Choosing operators to bound an observable: 8 electrons in 6 orbitals of nitrous oxide with its N1–N2–O angle at 180°

Nitrous oxide (N₂O, SMILES [N-]=[N+]=O, with its heavy atoms numbered from the left), with its N1–N2–O angle set to 180°. It lies in the xy plane. Bond lengths in Å: N1–N2 1.11; N2–O 1.15. We keep 8 electrons in 6 delocalized RHF/cc-pVDZ orbitals, named by their main parts, and freeze the other 14. Filled in the mean field: 1 = πz(N1–N2) + pz(O), 2 = sp(N1), 3 = p(O), 4 = πz(N1–N2) − pz(O). Empty: 5 = π*(N1–N2–O), 6 = πz*(N1–N2–O).

Let a_p and b_p remove an up and a down electron from orbital p, and E_pq = a_p†a_q + b_p†b_q. Then H = Σ h_pq E_pq + ½ Σ (pq|rs) (E_pq E_rs − δ_qr E_ps) is defined by these rounded integrals, with h_pq = h_qp and (pq|rs) = (qp|rs) = (rs|pq). Any others are set to zero. That can drop small repulsion integrals, apart from their mean field, which we add to h. With that and the rounding, this H is only a model of the active space. Energies are in millihartree.
h11 = −3676, h22 = −3395, h33 = −3616, h44 = −3440, h55 = −3230, h66 = −3165, h14 = 91, h16 = 9, h35 = −27, h46 = 74
(11|11) = 526, (11|22) = 346, (11|33) = 466, (11|44) = 464, (11|55) = 477, (11|66) = 509, (22|22) = 770, (22|33) = 237, (22|44) = 384, (22|55) = 486, (22|66) = 486, (33|33) = 688, (33|44) = 486, (33|55) = 417, (33|66) = 398, (44|44) = 493, (44|55) = 435, (44|66) = 460, (55|55) = 562, (55|66) = 522, (66|66) = 562
(12|12) = 14, (13|13) = 14, (14|14) = 151, (15|15) = 12, (16|16) = 116, (23|23) = 7, (24|24) = 36, (25|25) = 59, (26|26) = 59, (34|34) = 19, (35|35) = 91, (36|36) = 7, (45|45) = 10, (46|46) = 130, (56|56) = 20
(11|14) = −11, (11|16) = −70, (11|46) = −51, (22|14) = 139, (22|16) = 62, (22|35) = −97, (22|46) = 168, (33|14) = −152, (33|16) = 11, (33|35) = 133, (33|46) = −132, (44|14) = −46, (44|16) = 31, (44|35) = 37, (44|46) = −34, (55|14) = 54, (55|16) = −43, (55|35) = −53, (55|46) = 24, (66|14) = 63, (66|16) = −49, (66|35) = −45, (66|46) = 29
(12|24) = 22, (12|26) = 26, (13|34) = −14, (13|36) = 6, (13|45) = −8, (13|56) = 6, (14|16) = −27, (14|35) = −93, (14|46) = 115, (15|34) = −6, (15|36) = 5, (15|45) = 4, (15|56) = −3, (16|35) = 32, (16|46) = 35, (23|25) = −20, (24|26) = 44, (34|36) = −8, (34|45) = 5, (34|56) = −7, (35|46) = −71, (36|45) = −6, (36|56) = −4, (45|56) = 2

E₀ is the lowest energy of this finite-basis H for 8 electrons with total spin 0. ⟨H⟩ is linear in the moments γ_pq = ⟨E_pq⟩ and Γ(pq|rs) = ⟨E_pq E_rs⟩ − δ_qr γ_ps, the spin-free one- and two-electron reduced density matrices (RDMs). As H is real, we can take the state to be real, with γ_pq = γ_qp and Γ(pq|rs) = Γ(rs|pq) = Γ(qp|sr). Minimizing ⟨H⟩ over all values of the moments that meet a chosen set of necessary conditions is a semidefinite program, and gives a lower bound (the variational 2-RDM method, or bootstrap).

Our operators are the excitations E_pq, the triplet excitations M_pq = √6 b_p†a_q, the singlet pairs S_pq = b_q a_p + b_p a_q, the triplet pairs T_pq = √6 a_q a_p, the hole pairs S† and T†, and c_p = √2 a_p and c†. The square roots only clear fractions. Averaging a state over all directions of its spin leaves γ and Γ unchanged, so we always do so, for trial states too. Then γ and Γ determine the averages of our operators' products. Normal ordering gives
⟨E_pq†E_rs⟩ = δ_pr γ_qs + Γ(qp|rs)
⟨M_pq†M_rs⟩ = 3δ_pr γ_qs − Γ(qp|rs) − 2Γ(qs|rp)
⟨S_pq†S_rs⟩ = Γ(pr|qs) + Γ(ps|qr)
⟨T_pq†T_rs⟩ = Γ(pr|qs) − Γ(ps|qr)
For holes, add 2δ_pq w_rs + 2δ_rs w_pq − δ_ps w_rq − δ_rq w_ps to each Γ(pq|rs), where w = δ − γ.

The N-representability conditions that we impose are:
- Sum rules, two for the number of electrons and one for the total spin: Σ γ_pp = 8, Σ_r Γ(pq|rr) = 7γ_pq and Σ_r Γ(pr|rq) = −2γ_pq.
- Box bounds: 0 ≤ γ_pp ≤ 2, 0 ≤ Γ(pp|qq) ≤ 4, and any other γ is within ±1 and Γ within ±2.
- ⟨A†A⟩ ≥ 0 for each single operator A above.
- The square O†O has ⟨O†O⟩ ≥ 0 for every real combination O of the operators in a chosen basis, so that their moment matrix ⟨A†B⟩ is positive semidefinite. It has a block for each type of operator, and the constant 1 counts as type E. Complete blocks give the P (S, T), Q (S†, T†) and G (E, M) conditions.

This H is small enough to diagonalize, so we do that first. To make a trial state, we take the main kets of the exact lowest state, and optimize and round their amplitudes. This trial state, which we don't normalize, gives an upper bound. In its kets, pq creates the singlet pair a_p†b_q† + a_q†b_p†, and pp creates a_p†b_p†.
ψ = 200|11 22 33 44⟩ − 27|11 22 33 66⟩ − 16|22 33 44 66⟩ − 14|11 22 44 55⟩ + 11|11 22 35 46⟩ + 10|14 22 33 66⟩ − 9|11 22 35 44⟩ − 8|11 33 44 55⟩ − 7|11 33 44 66⟩ + 4|11 22 46 55⟩ − 4|16 22 33 44⟩ − 4|16 22 35 44⟩ − 3|11 22 35 66⟩ − 3|14 22 35 66⟩ − |11 33 46 55⟩ − |14 22 55 66⟩ − |16 22 44 55⟩ + |22 35 44 66⟩ + |22 44 55 66⟩
Its energy is U ≈ −16784.850, and its correlation energy, counted from its first ket, is 58. The orbitals hold 1.98, 1.99, 1.97, 1.95, 0.03 and 0.08 electrons. By the gap we mean U minus the lower bound, and by a gain or loss a rise or fall of the lower bound. We also solve with complete blocks beforehand, and use that bound and E₀ to judge our progress and decide when to stop.

We want to bound X = γ22 in the lowest state with this number and spin. It is the number of electrons in orbital 2, and is 1.9946 in ψ. That lowest state has ⟨H⟩ ≤ U, so we add that to the conditions, and find the least and the greatest X that they allow. We start from the 110 operators that come nearest to annihilating ψ, add 4 by a greedy search for the energy's bound, and drop 56 that add little to it. That gives this basis:
Block E: E13, E14, E15, E16, E34, E35, E41, E43, E45, E46, E53, E56, E66
Block M: M11, M14, M16, M33, M35, M41, M44, M45, M46, M55, M56, M65, M66
Block S†: all but S23† and S25†
Block T†: all but T35† and T56†

We first find the interval that complete blocks allow, so that we can stop if ours gets nearly as narrow. At each step we look for single operators or groups of up to three that would rule out the solution at either end, and shortlist them by cheap estimates that use ψ. We try each candidate by solving for both ends again, and keep the one that narrows the interval most per operator. Those that we show or work through are picked afterwards: the winner, the best for each end and for the energy, and a sample that favours the better ones. We give each with the lowest eigenvalue that its block would have at each end's solution, and with what it would gain for the energy's own lower bound. The ends are rounded outwards, and their rises and falls follow from the rounded ends. Choices are made before rounding, and ties or very near ties are broken arbitrarily. Gains, losses and computed bounds follow from the rounded gaps, so a very small gain or loss shows as zero. Moments, matrix entries, weights and other diagnostics are each rounded from unrounded values, so they can disagree in the last digits, or show as zero when small. Numbers are computed in floating point unless they are called proved. Proved bounds are also rounded outwards, and the proof rounds U up. By the minimizer we mean the optimal moments, taken near their analytic centre if they aren't unique.

Step 1. Now 1.783 ≤ X ≤ 2.000, and the gap is 45.8. We try 25 candidates, and show 7.
The solution with the least X has Γ(35|53) = −0.24 (0.01 in ψ; coefficient 91 in ⟨H⟩, counting every term with this moment), Γ(35|46) = 0.59 (0.20 in ψ; coefficient −142 in ⟨H⟩), γ44 = 1.80, γ55 = 0.28 and Γ(46|64) = 0.02. For O = E35 − 0.3 E64,
⟨O†O⟩ = [γ55 + Γ(35|53)] + 0.09[γ44 + Γ(46|64)] − 0.6Γ(35|46) = 0.040 + 0.164 − 0.354 = −0.150, against 0.10 in ψ.
add | eigenvalue at the least X | at the greatest | rise of the least X | fall of the greatest | gain for the energy
E11 | −0.037 | −0.048 | 0.006 | 0.000 | 1.4
E22, E44, E64 | −0.43 | −0.35 | 0.136 | 0.000 | 29.1
E44 | −0.054 | −0.076 | 0.008 | 0.000 | 1.6
E61 | −0.013 | −0.011 | 0.001 | 0.000 | 1.4
E64 | −0.25 | −0.28 | 0.083 | 0.000 | 22.2
E65 | −0.040 | 0.0023 | 0.000 | 0.000 | 0.2
S14, S44, S66 | −0.17 | −0.12 | 0.009 | 0.000 | 0.8
We keep E64, which moves an electron from πz(N1–N2) − pz(O) to πz*(N1–N2–O).

Step 2. Now 1.8665 ≤ X ≤ 2.0000, and the gap is 23.64. We try 25 candidates, and show 9.
The solution with the least X has Γ(55|55) = 0.18 (0.01 in ψ) and Γ(33|55) = 0.31 (0.02 in ψ). For A = M55, B = M35 and C = M53,
⟨A†A⟩ = 3γ55 − 3Γ(55|55) = 0.096
⟨A†B⟩ = −3Γ(35|55) = −0.0251, ⟨B†B⟩ = 3γ55 − 2Γ(33|55) − Γ(35|53) = 0.147
⟨A†C⟩ = 3γ35 − 3Γ(35|55) = −0.567, ⟨B†C⟩ = −3Γ(35|35) = 0.709, ⟨C†C⟩ = 3γ33 − 2Γ(33|55) − Γ(35|53) = 5.30
So O = A − 0.8B + 0.2C has ⟨O†O⟩ = −0.011, against 0.13 in ψ.
add | at the least | at the greatest | rise | fall | energy
E11 | −0.093 | −0.13 | 0.0149 | 0.0000 | 5.09
E22 | −0.069 | −0.14 | 0.0097 | 0.0000 | 5.08
E22, E44 | −0.17 | −0.17 | 0.0530 | 0.0000 | 6.95
E44 | −0.11 | −0.17 | 0.0172 | 0.0000 | 5.45
E55 | −0.013 | −0.065 | 0.0023 | 0.0000 | 0.74
M15 | −0.0027 | −0.032 | 0.0000 | 0.0000 | 0.27
M34, M36, M54 | −0.11 | −0.15 | 0.0039 | 0.0000 | 0.35
M53 | −0.055 | −0.017 | 0.0059 | 0.0000 | 0.55
M61 | −0.035 | −0.071 | 0.0022 | 0.0000 | 1.24
We keep E22 and E44.

Step 3. Now 1.9195 ≤ X ≤ 2.0000, and the gap is 16.69. We try 24 candidates, and show 8.
The solution with the least X has Γ(35|53) = −0.068 (0.01 in ψ; coefficient 91 in ⟨H⟩), Γ(16|35) = −0.223 (−0.07 in ψ; coefficient 64 in ⟨H⟩), Γ(35|64) = −0.062 (−0.040 in ψ; coefficient −142 in ⟨H⟩), γ11 = 1.95, γ55 = 0.138, γ66 = 0.100, Γ(16|46) = −0.099, Γ(16|61) = −0.04 and Γ(46|64) = −0.019. For O = E35 + 0.8 E46 + 0.2 E61,
⟨O†O⟩ = [γ55 + Γ(35|53)] + 0.64[γ66 + Γ(46|64)] + 0.04[γ11 + Γ(16|61)] + 1.6Γ(35|64) + 0.4Γ(16|35) + 0.32Γ(16|46) = 0.070 + 0.052 + 0.076 − 0.099 − 0.089 − 0.032 = −0.022, against 0.041 in ψ.
add | at the least | at the greatest | rise | fall | energy
E11 | −0.031 | −0.0035 | 0.0084 | 0.0000 | 0.13
E33 | −0.020 | −0.041 | 0.0058 | 0.0000 | 1.56
E61 | −0.061 | −0.061 | 0.0173 | 0.0000 | 3.31
E65 | −0.0017 | −0.0089 | 0.0000 | 0.0000 | 0.01
M15 | −0.054 | 0 | 0.0003 | 0.0000 | 0.18
M63 | −0.032 | −0.0053 | 0.0003 | 0.0000 | 0.28
M64 | −0.022 | 0 | 0.0015 | 0.0000 | 0.06
T56† | −0.075 | −0.11 | 0.0177 | 0.0000 | 5.62
We keep T56†, which puts a triplet pair into π*(N1–N2–O) and πz*(N1–N2–O).

Step 4. Now 1.9372 ≤ X ≤ 2.0000, and the gap is 11.07. We try 23 candidates, and show 9.
The solution with the greatest X has γ55 = 0.11 (0.03 in ψ). For A = T35† and B = T14†,
⟨A†A⟩ = 6 − 3γ33 − 3γ55 + Γ(33|55) − Γ(35|53) = 0.002
⟨A†B⟩ = Γ(13|45) − Γ(15|43) = 0.021, ⟨B†B⟩ = 6 − 3γ11 − 3γ44 + Γ(11|44) − Γ(14|41) = 0.015
So O = A − 0.7B has ⟨O†O⟩ = −0.020, against 0 in ψ.
add | at the least | at the greatest | rise | fall | energy
E33 | −0.016 | −0.027 | 0.0055 | 0.0000 | 1.59
E36, E65 | −0.10 | −0.14 | 0.0015 | 0.0000 | 0.87
E55 | −0.041 | −0.027 | 0.0079 | 0.0000 | 2.48
E55, E61 | −0.070 | −0.035 | 0.0243 | 0.0000 | 4.99
E61 | −0.036 | −0.035 | 0.0143 | 0.0000 | 2.48
M36 | −0.32 | −0.41 | 0.0013 | 0.0000 | 0.92
M61 | −0.022 | −0.026 | 0.0009 | 0.0000 | 0.50
S35, S55, S66 | −0.19 | −0.27 | 0.0010 | 0.0000 | 1.12
T35† | −0.014 | −0.029 | 0.0000 | 0.0000 | 0.06
We keep E61, which moves an electron from πz(N1–N2) + pz(O) to πz*(N1–N2–O).

Step 5. Now 1.9515 ≤ X ≤ 2.0000, and the gap is 8.59. We try 22 candidates, and show 6.
The solution with the least X has Γ(55|66) = 0.127 (0.02 in ψ), Γ(36|56) = 0.158 (0.00 in ψ; coefficient −8 in ⟨H⟩), γ33 = 1.95, γ66 = 0.085, Γ(33|66) = 0.13, Γ(36|63) = −0.07 and Γ(56|65) = 0.000. For O = M56 + 0.1 M63,
⟨O†O⟩ = [3γ66 − 2Γ(55|66) − Γ(56|65)] + 0.01[3γ33 − 2Γ(33|66) − Γ(36|63)] − 0.6Γ(36|56) = 0.001 + 0.057 − 0.095 = −0.037, against 0.26 in ψ.
add | at the least | at the greatest | rise | fall | energy
1 | −0.014 | 0 | 0.0110 | 0.0000 | 1.75
E11 | −0.021 | −0.0010 | 0.0096 | 0.0000 | 0.98
E33 | −0.023 | −0.029 | 0.0089 | 0.0000 | 2.26
E55 | −0.074 | −0.036 | 0.0100 | 0.0000 | 2.51
M63 | −0.048 | 0 | 0.0005 | 0.0000 | 0.05
S35, S66 | −0.24 | −0.29 | 0.0014 | 0.0000 | 0.73
We keep the constant.

Step 6. Now 1.9625 ≤ X ≤ 2.0000, and the gap is 6.84. We try 22 candidates, and show 6.
The solution with the least X has Γ(55|66) = 0.09 (0.02 in ψ) and Γ(56|56) = −0.022 (0.003 in ψ; coefficient 20 in ⟨H⟩). For A = M56, B = M34 and C = M65,
⟨A†A⟩ = 3γ66 − 2Γ(55|66) − Γ(56|65) = 0.051
⟨A†B⟩ = −Γ(34|65) − 2Γ(35|64) = 0.073, ⟨B†B⟩ = 3γ44 − 2Γ(33|44) − Γ(34|43) = 0.09
⟨A†C⟩ = −3Γ(56|56) = 0.065, ⟨B†C⟩ = −Γ(34|56) − 2Γ(36|54) = −0.001, ⟨C†C⟩ = 3γ55 − 2Γ(55|66) − Γ(56|65) = 0.10
So O = A − 0.6B − 0.5C has ⟨O†O⟩ = −0.045, against 0.18 in ψ.
add | at the least | at the greatest | rise | fall | energy
E11 | −0.0070 | −0.0010 | 0.0018 | 0.0000 | 0.16
E33 | −0.020 | −0.029 | 0.0083 | 0.0000 | 2.56
M15 | −0.037 | 0 | 0.0002 | 0.0000 | 0.02
M34 | −0.046 | −0.048 | 0.0008 | 0.0000 | 0.26
M63 | −0.022 | 0 | 0.0003 | 0.0000 | 0.04
S35, S55, S66 | −0.28 | −0.32 | 0.0023 | 0.0000 | 1.23
We keep E33, which counts the electrons in p(O).

Step 7. Now 1.9708 ≤ X ≤ 2.0000, and the gap is 4.28. We try 21 candidates, and show 6.
The solution with the least X has Γ(36|56) = 0.13 (0.00 in ψ; coefficient −8 in ⟨H⟩), γ55 = 0.06, γ66 = 0.08, Γ(36|63) = −0.07 and Γ(56|65) = 0.01. For O = E36 − 0.8 E65,
⟨O†O⟩ = [γ66 + Γ(36|63)] + 0.64[γ55 + Γ(56|65)] − 1.6Γ(36|56) = 0.010 + 0.045 − 0.208 = −0.153, against 0.024 in ψ.
add | at the least | at the greatest | rise | fall | energy
E36, E65 | −0.11 | −0.13 | 0.0021 | 0.0002 | 0.97
E63 | −0.0044 | −0.0046 | 0.0003 | 0.0000 | 0.09
M15, M34 | −0.053 | −0.042 | 0.0005 | 0.0000 | 0.25
M36 | −0.35 | −0.37 | 0.0018 | 0.0001 | 0.75
M53 | −0.0035 | −0.011 | 0.0003 | 0.0000 | 0.11
M63 | −0.0025 | −0.0062 | 0.0000 | 0.0000 | 0.02
We keep M36, which moves an electron from πz*(N1–N2–O) to p(O) and flips its spin.

Step 8. Now 1.9726 ≤ X ≤ 1.9999, and the gap is 3.53. We try 25 candidates, and show 7.
The solution with the least X has Γ(66|66) = 0.032 (0.061 in ψ), γ11 = 1.9786, γ44 = 1.9460, γ66 = 0.0753, Γ(11|11) = 1.971, Γ(11|44) = 3.8540, Γ(11|66) = 0.1120, Γ(44|44) = 1.929 and Γ(44|66) = 0.0572. For O = E66 + 0.87 E44 + 0.7 E11 − 3.1,
⟨O†O⟩ = [γ66 + Γ(66|66)] + 0.7569[γ44 + Γ(44|44)] + 0.49[γ11 + Γ(11|11)] + 9.61 + 1.74Γ(44|66) + 1.4Γ(11|66) − 6.2γ66 + 1.218Γ(11|44) − 5.394γ44 − 4.34γ11 = 14.5856 (diagonal) − 14.6002 (cross terms) = −0.0146, against 0.012 in ψ.
add | at the least | at the greatest | rise | fall | energy
E11 | −0.0036 | −0.00047 | 0.0010 | 0.0000 | 0.04
M13, M43, M63 | −0.042 | −0.053 | 0.0009 | 0.0001 | 0.33
M43 | −0.030 | −0.034 | 0.0004 | 0.0001 | 0.19
M53 | −0.0023 | −0.0094 | 0.0003 | 0.0000 | 0.06
M63 | −0.011 | −0.016 | 0.0000 | 0.0000 | 0.02
S22, S55, S66 | −0.033 | −0.013 | 0.0006 | 0.0000 | 0.05
T35† | −0.021 | −0.019 | 0.0001 | 0.0000 | 0.03
We keep E11, which counts the electrons in πz(N1–N2) + pz(O).

Step 9. Now 1.9736 ≤ X ≤ 1.9999, and the gap is 3.49. We try 23 candidates, and show 8.
The solution with the least X has Γ(56|56) = −0.03 (0.00 in ψ; coefficient 20 in ⟨H⟩) and Γ(55|66) = 0.041 (0.018 in ψ). For A = M65, B = M56 and C = M43,
⟨A†A⟩ = 3γ55 − 2Γ(55|66) − Γ(56|65) = 0.086
⟨A†B⟩ = −3Γ(56|56) = 0.105, ⟨B†B⟩ = 3γ66 − 2Γ(55|66) − Γ(56|65) = 0.15
⟨A†C⟩ = −Γ(34|65) − 2Γ(35|64) = 0.061, ⟨B†C⟩ = −Γ(34|56) − 2Γ(36|54) = −0.038, ⟨C†C⟩ = 3γ33 − 2Γ(33|44) − Γ(34|43) = 0.14
So O = A − 0.7B − 0.5C has ⟨O†O⟩ = −0.040, against 0.15 in ψ.
add | at the least | at the greatest | rise | fall | energy
E31, E36, E65 | −0.021 | −0.022 | 0.0008 | 0.0001 | 0.34
M43 | −0.030 | −0.034 | 0.0004 | 0.0001 | 0.19
M34 | −0.045 | −0.048 | 0.0004 | 0.0001 | 0.18
M54 | −0.010 | −0.0032 | 0.0000 | 0.0000 | 0.01
M61 | −0.0014 | −0.0026 | 0.0001 | 0.0000 | 0.01
M63 | −0.010 | −0.015 | 0.0000 | 0.0000 | 0.02
S22, S55, S66 | −0.036 | −0.012 | 0.0006 | 0.0000 | 0.07
S33, S55 | 0.040 | −0.0051 | 0.0000 | 0.0000 | 0.00
We keep M43, which moves an electron from p(O) to πz(N1–N2) − pz(O) and flips its spin.

Step 10. Now 1.9740 ≤ X ≤ 1.9998, and the gap is 3.30. We try 23 candidates, and show 9.
The solution with the least X has γ55 = 0.055 (0.032 in ψ) and Γ(34|56) = 0.025 (0.000 in ψ; coefficient −14 in ⟨H⟩). For A = T35† and B = T46†,
⟨A†A⟩ = 6 − 3γ33 − 3γ55 + Γ(33|55) − Γ(35|53) = 0
⟨A†B⟩ = Γ(34|56) − Γ(36|54) = 0.042, ⟨B†B⟩ = 6 − 3γ44 − 3γ66 + Γ(44|66) − Γ(46|64) = 0.00
So O = A − B has ⟨O†O⟩ = −0.084, against 0 in ψ.
add | at the least | at the greatest | rise | fall | energy
E31 | −0.00074 | −0.00054 | 0.0000 | 0.0000 | 0.01
E54 | −0.000001 | −0.0019 | 0.0000 | 0.0000 | 0.01
M13 | −0.017 | −0.019 | 0.0003 | 0.0000 | 0.12
M15 | −0.0071 | −0.0047 | 0.0000 | 0.0000 | 0.01
M34 | −0.012 | −0.015 | 0.0000 | 0.0000 | 0.03
M53 | −0.0024 | −0.0067 | 0.0002 | 0.0000 | 0.07
M63 | −0.012 | −0.014 | 0.0001 | 0.0000 | 0.05
M64 | −0.0031 | −0.0030 | 0.0003 | 0.0000 | 0.04
T35† | −0.044 | −0.023 | 0.0002 | 0.0000 | 0.04
We keep M13, which moves an electron from p(O) to πz(N1–N2) + pz(O) and flips its spin.

Step 11. Now 1.9743 ≤ X ≤ 1.9998, and the gap is 3.18. We try 23 candidates, and show 7.
The solution with the least X has γ55 = 0.055 (0.032 in ψ) and Γ(36|54) = −0.030 (0.000 in ψ; coefficient −12 in ⟨H⟩). For A = T35† and B = T46†,
⟨A†A⟩ = 6 − 3γ33 − 3γ55 + Γ(33|55) − Γ(35|53) = 0
⟨A†B⟩ = Γ(34|56) − Γ(36|54) = 0.052, ⟨B†B⟩ = 6 − 3γ44 − 3γ66 + Γ(44|66) − Γ(46|64) = 0.00
So O = A − B has ⟨O†O⟩ = −0.10, against 0 in ψ.
add | at the least | at the greatest | rise | fall | energy
E36 | −0.029 | −0.043 | 0.0003 | 0.0001 | 0.11
M15, M34 | −0.013 | −0.022 | 0.0001 | 0.0001 | 0.01
M31 | −0.00040 | −0.0014 | 0.0000 | 0.0000 | 0.00
M51 | −0.00020 | −0.0015 | 0.0000 | 0.0000 | 0.00
M53 | −0.0028 | −0.0059 | 0.0003 | 0.0001 | 0.07
S33, S55, S66 | 0.0012 | −0.022 | 0.0000 | 0.0001 | 0.05
T35† | −0.056 | −0.081 | 0.0004 | 0.0001 | 0.12
We keep T35†, which puts a triplet pair into p(O) and π*(N1–N2–O).

Step 12. Now 1.9747 ≤ X ≤ 1.9997, and the gap is 3.06. We try 21 candidates, and show 7.
The solution with the least X has γ55 = 0.055 (0.032 in ψ) and Γ(22|33) = 3.89 (3.93 in ψ). For A = S25† and B = S23†,
⟨A†A⟩ = 2 − γ22 − γ55 + Γ(22|55) + Γ(25|52) = 0
⟨A†B⟩ = −γ35 + Γ(22|35) + Γ(23|52) = 0.0048, ⟨B†B⟩ = 2 − γ22 − γ33 + Γ(22|33) + Γ(23|32) = 0.003
So O = A − 0.7B has ⟨O†O⟩ = −0.0053, against 0.0023 in ψ.
add | at the least | at the greatest | rise | fall | energy
E54 | −0.000027 | −0.0014 | 0.0000 | 0.0000 | 0.00
M15, M34, M54 | −0.015 | −0.0089 | 0.0003 | 0.0000 | 0.04
M34 | −0.0042 | −0.0010 | 0.0000 | 0.0000 | 0.00
M53 | −0.0023 | −0.0058 | 0.0002 | 0.0000 | 0.05
M54, M63 | −0.011 | −0.016 | 0.0001 | 0.0000 | 0.04
M64 | −0.0033 | −0.0036 | 0.0004 | 0.0000 | 0.04
S23†, S25† | −0.0035 | −0.00013 | 0.0002 | 0.0000 | 0.02
We keep M64, which moves an electron from πz(N1–N2) − pz(O) to πz*(N1–N2–O) and flips its spin.

Step 13. Now 1.9751 ≤ X ≤ 1.9997, and the gap is 3.02. We try 21 candidates, and show 6.
The solution with the least X has Γ(45|54) = −0.050 (−0.025 in ψ; coefficient 10 in ⟨H⟩) and Γ(36|63) = −0.076 (−0.067 in ψ; coefficient 7 in ⟨H⟩). For A = E36, B = E45 and C = E34,
⟨A†A⟩ = γ66 + Γ(36|63) = 0.0023
⟨A†B⟩ = Γ(36|54) = −0.0053, ⟨B†B⟩ = γ55 + Γ(45|54) = 0.004
⟨A†C⟩ = γ46 + Γ(34|63) = −0.008, ⟨B†C⟩ = Γ(34|54) = −0.002, ⟨C†C⟩ = γ44 + Γ(34|43) = 0.029
So O = A + 0.8B + 0.3C has ⟨O†O⟩ = −0.0068, against 0.010 in ψ.
add | at the least | at the greatest | rise | fall | energy
M53 | −0.0057 | −0.0058 | 0.0003 | 0.0000 | 0.08
E36 | −0.0080 | −0.0032 | 0.0003 | 0.0000 | 0.02
E54 | −0.000013 | −0.0021 | 0.0000 | 0.0000 | 0.00
M15, M34, M54 | −0.015 | −0.011 | 0.0003 | 0.0000 | 0.05
M54 | −0.0061 | −0.0095 | 0.0000 | 0.0000 | 0.00
S44, S55, S66 | −0.011 | −0.022 | 0.0000 | 0.0000 | 0.02
We keep M53, which moves an electron from p(O) to π*(N1–N2–O) and flips its spin.

Step 14. Now 1.9754 ≤ X ≤ 1.9997, and the gap is 2.944. We try 20 candidates, and show 8.
The solution with the least X has Γ(45|54) = −0.049 (−0.025 in ψ; coefficient 10 in ⟨H⟩) and Γ(36|54) = −0.006 (0.000 in ψ; coefficient −12 in ⟨H⟩). For A = E36, B = E45 and C = E34,
⟨A†A⟩ = γ66 + Γ(36|63) = 0.0039
⟨A†B⟩ = Γ(36|54) = −0.0056, ⟨B†B⟩ = γ55 + Γ(45|54) = 0.005
⟨A†C⟩ = γ46 + Γ(34|63) = −0.007, ⟨B†C⟩ = Γ(34|54) = −0.002, ⟨C†C⟩ = γ44 + Γ(34|43) = 0.027
So O = A + 0.8B + 0.3C has ⟨O†O⟩ = −0.0046, against 0.010 in ψ.
add | at the least | at the greatest | rise | fall | energy
E36 | −0.0068 | −0.0019 | 0.0002 | 0.0000 | 0.005
E54 | −0.000020 | −0.0023 | 0.0000 | 0.0001 | 0.002
M15 | −0.0019 | −0.000052 | 0.0000 | 0.0000 | 0.004
M15, M34, M54 | −0.017 | −0.015 | 0.0003 | 0.0001 | 0.061
M34 | −0.0080 | −0.0026 | 0.0001 | 0.0000 | 0.016
M54 | −0.0081 | −0.012 | 0.0000 | 0.0001 | 0.007
M54, M63 | −0.015 | −0.023 | 0.0001 | 0.0001 | 0.041
M61 | −0.0051 | −0.0059 | 0.0002 | 0.0001 | 0.025
We keep M61, which moves an electron from πz(N1–N2) + pz(O) to πz*(N1–N2–O) and flips its spin.

Step 15. Now 1.9756 ≤ X ≤ 1.9996, and the gap is 2.919. We try 19 candidates, and show 10.
The solution with the least X has Γ(45|54) = −0.049 (−0.025 in ψ; coefficient 10 in ⟨H⟩) and Γ(36|54) = −0.005 (0.000 in ψ; coefficient −12 in ⟨H⟩). For A = E36, B = E45 and C = E34,
⟨A†A⟩ = γ66 + Γ(36|63) = 0.0035
⟨A†B⟩ = Γ(36|54) = −0.0052, ⟨B†B⟩ = γ55 + Γ(45|54) = 0.004
⟨A†C⟩ = γ46 + Γ(34|63) = −0.007, ⟨B†C⟩ = Γ(34|54) = −0.002, ⟨C†C⟩ = γ44 + Γ(34|43) = 0.028
So O = A + 0.8B + 0.3C has ⟨O†O⟩ = −0.0049, against 0.010 in ψ.
add | at the least | at the greatest | rise | fall | energy
E36 | −0.0063 | −0.0023 | 0.0001 | 0.0000 | 0.004
E36, E54 | −0.0075 | −0.0050 | 0.0002 | 0.0000 | 0.011
E36, E54, E63 | −0.0085 | −0.0070 | 0.0002 | 0.0001 | 0.040
E51 | −0.00023 | −0.00017 | 0.0000 | 0.0000 | 0.001
E54 | −0.000005 | −0.0017 | 0.0000 | 0.0000 | 0.002
E63 | −0.00072 | −0.0020 | 0.0000 | 0.0000 | 0.025
M15, M34 | −0.012 | −0.0033 | 0.0003 | 0.0000 | 0.030
M15, M34, M54 | −0.018 | −0.011 | 0.0004 | 0.0000 | 0.060
M63 | −0.0032 | −0.0039 | 0.0000 | 0.0000 | 0.027
S44, S55, S66 | −0.017 | −0.017 | 0.0001 | 0.0000 | 0.019
We keep E36, which moves an electron from πz*(N1–N2–O) to p(O).

Step 16. Now 1.9757 ≤ X ≤ 1.9996, and the gap is 2.915. We try 18 candidates, and show 11.
The solution with the greatest X has Γ(45|54) = −0.029 (−0.025 in ψ; coefficient 10 in ⟨H⟩) and Γ(45|45) = −0.07 (0.00 in ψ; coefficient 10 in ⟨H⟩). For A = E45, B = E63 and C = E54,
⟨A†A⟩ = γ55 + Γ(45|54) = 0.0042
⟨A†B⟩ = Γ(36|45) = −0.076, ⟨B†B⟩ = γ33 + Γ(36|63) = 1.90
⟨A†C⟩ = Γ(45|45) = −0.066, ⟨B†C⟩ = Γ(36|54) = 0.00, ⟨C†C⟩ = γ44 + Γ(45|54) = 1.92
So O = A + 0.04B + 0.03C has ⟨O†O⟩ = −0.0011, against 0.0041 in ψ.
add | at the least | at the greatest | rise | fall | energy
E31 | −0.00095 | −0.00051 | 0.0001 | 0.0000 | 0.010
E51 | −0.00042 | −0.00021 | 0.0001 | 0.0000 | 0.002
E54, E63 | −0.0016 | −0.0053 | 0.0001 | 0.0001 | 0.036
E63 | −0.00093 | −0.0022 | 0.0001 | 0.0000 | 0.025
M21, M26, M62 | −0.010 | −0.000055 | 0.0003 | 0.0000 | 0.004
M24, M26, M62 | −0.013 | 0 | 0.0004 | 0.0000 | 0.008
M34 | −0.013 | −0.0017 | 0.0003 | 0.0000 | 0.041
M51 | −0.00024 | −0.000004 | 0.0001 | 0.0000 | 0.001
M54 | −0.0010 | −0.0033 | 0.0001 | 0.0000 | 0.004
M63 | −0.0034 | −0.0036 | 0.0001 | 0.0000 | 0.042
S44, S55, S66 | −0.014 | −0.014 | 0.0002 | 0.0000 | 0.029
We keep M34, which moves an electron from πz(N1–N2) − pz(O) to p(O) and flips its spin.

Step 17. Now 1.9760 ≤ X ≤ 1.9996, and the gap is 2.874. We try 18 candidates, and show 7.
The solution with the least X has Γ(26|26) = −0.14 (−0.07 in ψ; coefficient 59 in ⟨H⟩) and γ46 = −0.008 (−0.014 in ψ; coefficient 148 in ⟨H⟩). For A = M26, B = M24 and C = M62,
⟨A†A⟩ = 3γ66 − 2Γ(22|66) − Γ(26|62) = 0.024
⟨A†B⟩ = 3γ46 − 2Γ(22|46) − Γ(24|62) = 0.020, ⟨B†B⟩ = 3γ44 − 2Γ(22|44) − Γ(24|42) = 0.06
⟨A†C⟩ = −3Γ(26|26) = 0.43, ⟨B†C⟩ = −3Γ(24|26) = 0.01, ⟨C†C⟩ = 3γ22 − 2Γ(22|66) − Γ(26|62) = 5.72
So O = A − 0.3B − 0.07C has ⟨O†O⟩ = −0.014, against 0.0083 in ψ.
add | at the least | at the greatest | rise | fall | energy
E54 | −0.0012 | −0.0033 | 0.0001 | 0.0000 | 0.028
E31, E54 | −0.0021 | −0.0034 | 0.0002 | 0.0000 | 0.063
E54, E63 | −0.0023 | −0.0057 | 0.0002 | 0.0001 | 0.081
E63 | −0.0010 | −0.0024 | 0.0001 | 0.0000 | 0.049
M15, M63 | −0.0073 | −0.0078 | 0.0001 | 0.0000 | 0.057
M24, M26, M62 | −0.013 | 0 | 0.0003 | 0.0000 | 0.007
M54 | −0.0012 | −0.0041 | 0.0000 | 0.0000 | 0.002
We keep E54, which moves an electron from πz(N1–N2) − pz(O) to π*(N1–N2–O).

Step 18. Now 1.9761 ≤ X ≤ 1.9996, and the gap is 2.846. We try 17 candidates, and show 8.
The solution with the least X has Γ(36|63) = −0.074 (−0.067 in ψ; coefficient 7 in ⟨H⟩) and Γ(34|63) = 0.0018 (0.0045 in ψ; coefficient −16 in ⟨H⟩). For A = E36, B = E34, C = E31 and D = E56,
⟨A†A⟩ = γ66 + Γ(36|63) = 0.00390
⟨A†B⟩ = γ46 + Γ(34|63) = −0.00670, ⟨B†B⟩ = γ44 + Γ(34|43) = 0.0283
⟨A†C⟩ = γ16 + Γ(13|36) = 0.00530, ⟨B†C⟩ = γ14 + Γ(13|34) = 0.0011, ⟨C†C⟩ = γ11 + Γ(13|31) = 0.0290
⟨A†D⟩ = Γ(36|65) = 0.00081, ⟨B†D⟩ = Γ(34|65) = 0.0280, ⟨C†D⟩ = Γ(13|56) = −0.0028, ⟨D†D⟩ = γ66 + Γ(56|65) = 0.0725
So O = A + 0.4B − 0.2C − 0.18D has ⟨O†O⟩ = −0.00024, against 0.0041 in ψ.
add | at the least | at the greatest | rise | fall | energy
E31 | −0.0011 | −0.00058 | 0.0001 | 0.0000 | 0.035
E51 | −0.00043 | −0.00010 | 0.0000 | 0.0000 | 0.003
E63 | −0.0011 | −0.0025 | 0.0001 | 0.0001 | 0.053
E65 | −0.00032 | −0.00091 | 0.0000 | 0.0000 | 0.022
M15 | −0.0018 | −0.0013 | 0.0000 | 0.0000 | 0.016
M26, M62 | −0.0083 | 0 | 0.0001 | 0.0000 | 0.001
M31 | −0.000083 | −0.000052 | 0.0000 | 0.0000 | 0.000
M63 | −0.0031 | −0.0018 | 0.0001 | 0.0000 | 0.021
We keep E31, which moves an electron from πz(N1–N2) + pz(O) to p(O).

Step 19. Now 1.9762 ≤ X ≤ 1.9996, and the gap is 2.811. We try 16 candidates, and show 7.
The solution with the least X has Γ(26|26) = −0.14 (−0.07 in ψ; coefficient 59 in ⟨H⟩) and γ46 = −0.008 (−0.014 in ψ; coefficient 148 in ⟨H⟩). For A = M26, B = M24 and C = M62,
⟨A†A⟩ = 3γ66 − 2Γ(22|66) − Γ(26|62) = 0.024
⟨A†B⟩ = 3γ46 − 2Γ(22|46) − Γ(24|62) = 0.020, ⟨B†B⟩ = 3γ44 − 2Γ(22|44) − Γ(24|42) = 0.06
⟨A†C⟩ = −3Γ(26|26) = 0.43, ⟨B†C⟩ = −3Γ(24|26) = 0.01, ⟨C†C⟩ = 3γ22 − 2Γ(22|66) − Γ(26|62) = 5.72
So O = A − 0.3B − 0.07C has ⟨O†O⟩ = −0.014, against 0.0083 in ψ.
add | at the least | at the greatest | rise | fall | energy
M24, M26, M62 | −0.013 | −0.00017 | 0.0003 | 0.0000 | 0.005
E63 | −0.0011 | −0.0025 | 0.0001 | 0.0001 | 0.045
E63, E65 | −0.0024 | −0.0029 | 0.0001 | 0.0001 | 0.086
M15, M63 | −0.0063 | −0.0049 | 0.0001 | 0.0001 | 0.049
M26, M62 | −0.0084 | −0.000046 | 0.0002 | 0.0000 | 0.000
M31 | −0.00011 | −0.000031 | 0.0000 | 0.0000 | 0.000
M51 | −0.00027 | −0.000008 | 0.0000 | 0.0000 | 0.000
We keep M24, M26 and M62.

Step 20. Now 1.9765 ≤ X ≤ 1.9996, and the gap is 2.806. We try 18 candidates, and show 8.
The solution with the least X has γ22 = 1.977 (1.995 in ψ) and Γ(12|12) = 0.014 (0.005 in ψ; coefficient 14 in ⟨H⟩). For A = M12, B = M21, C = M26 and D = M24,
⟨A†A⟩ = 3γ22 − 2Γ(11|22) − Γ(12|21) = 0.049
⟨A†B⟩ = −3Γ(12|12) = −0.042, ⟨B†B⟩ = 3γ11 − 2Γ(11|22) − Γ(12|21) = 0.055
⟨A†C⟩ = −3Γ(12|62) = 0.011, ⟨B†C⟩ = 3γ16 − Γ(12|26) − 2Γ(16|22) = 0.013, ⟨C†C⟩ = 3γ66 − 2Γ(22|66) − Γ(26|62) = 0.033
⟨A†D⟩ = −3Γ(12|42) = −0.024, ⟨B†D⟩ = 3γ14 − Γ(12|24) − 2Γ(14|22) = −0.004, ⟨C†D⟩ = 3γ46 − 2Γ(22|46) − Γ(24|62) = 0.017, ⟨D†D⟩ = 3γ44 − 2Γ(22|44) − Γ(24|42) = 0.061
So O = A + 0.9B − 0.8C + 0.6D has ⟨O†O⟩ = −0.025, against 0.036 in ψ.
add | at the least | at the greatest | rise | fall | energy
E63 | −0.0014 | −0.0025 | 0.0001 | 0.0001 | 0.045
M12 | −0.0023 | −0.000025 | 0.0002 | 0.0000 | 0.002
M12, M21 | −0.014 | −0.00049 | 0.0012 | 0.0001 | 0.120
M21 | −0.0029 | −0.00024 | 0.0002 | 0.0000 | 0.009
M21, M42 | −0.0089 | −0.00040 | 0.0005 | 0.0000 | 0.035
M42 | −0.0041 | −0.000090 | 0.0002 | 0.0000 | 0.008
M51 | −0.00013 | −0.000007 | 0.0000 | 0.0000 | 0.000
M54, M63 | −0.0061 | −0.0065 | 0.0001 | 0.0001 | 0.035
We keep M12 and M21.

We have added 24 operators. We stop here to keep the program small. A greedy search for the energy's bound, in which we allow larger groups, would have added the constant, E22, E33, E36, E44, E55, E61, E64, M13, M36, M43, M53, M64, S11, S14, S22, S33, S35, S44, S55, S66, T35† and T56† instead. It takes one more step, which we undo because it gains less per operator than this search's threshold for a last step, about 1.1% of the gap. For X the threshold was 0.4% of the interval's width, so the comparison isn't on equal terms.
basis | least X | greatest X | energy's gap
chosen for X | 1.9777 | 1.9995 | 2.686
chosen for the energy | 1.9784 | 1.9994 | 2.466
complete | 1.9799 | 1.9993 | 2.212

For a proof, we bound H + fX from below with our basis, where 1/|f| is about the multiplier of the energy condition at each end. The certificates, rounded to rational numbers and verified in exact arithmetic, prove that in every state with this number and spin:
⟨H⟩ + 290X ≥ −16211.30, so ⟨H⟩ ≤ −16784.85 gives X ≥ 1.9777.
⟨H⟩ − 1800X ≥ −20383.95, so ⟨H⟩ ≤ −16784.85 gives X ≤ 1.9995.
So we have proved 1.9777 ≤ X ≤ 1.9995 in the lowest state of this H with this number and spin. The exact state from our earlier diagonalization has X ≈ 1.9945.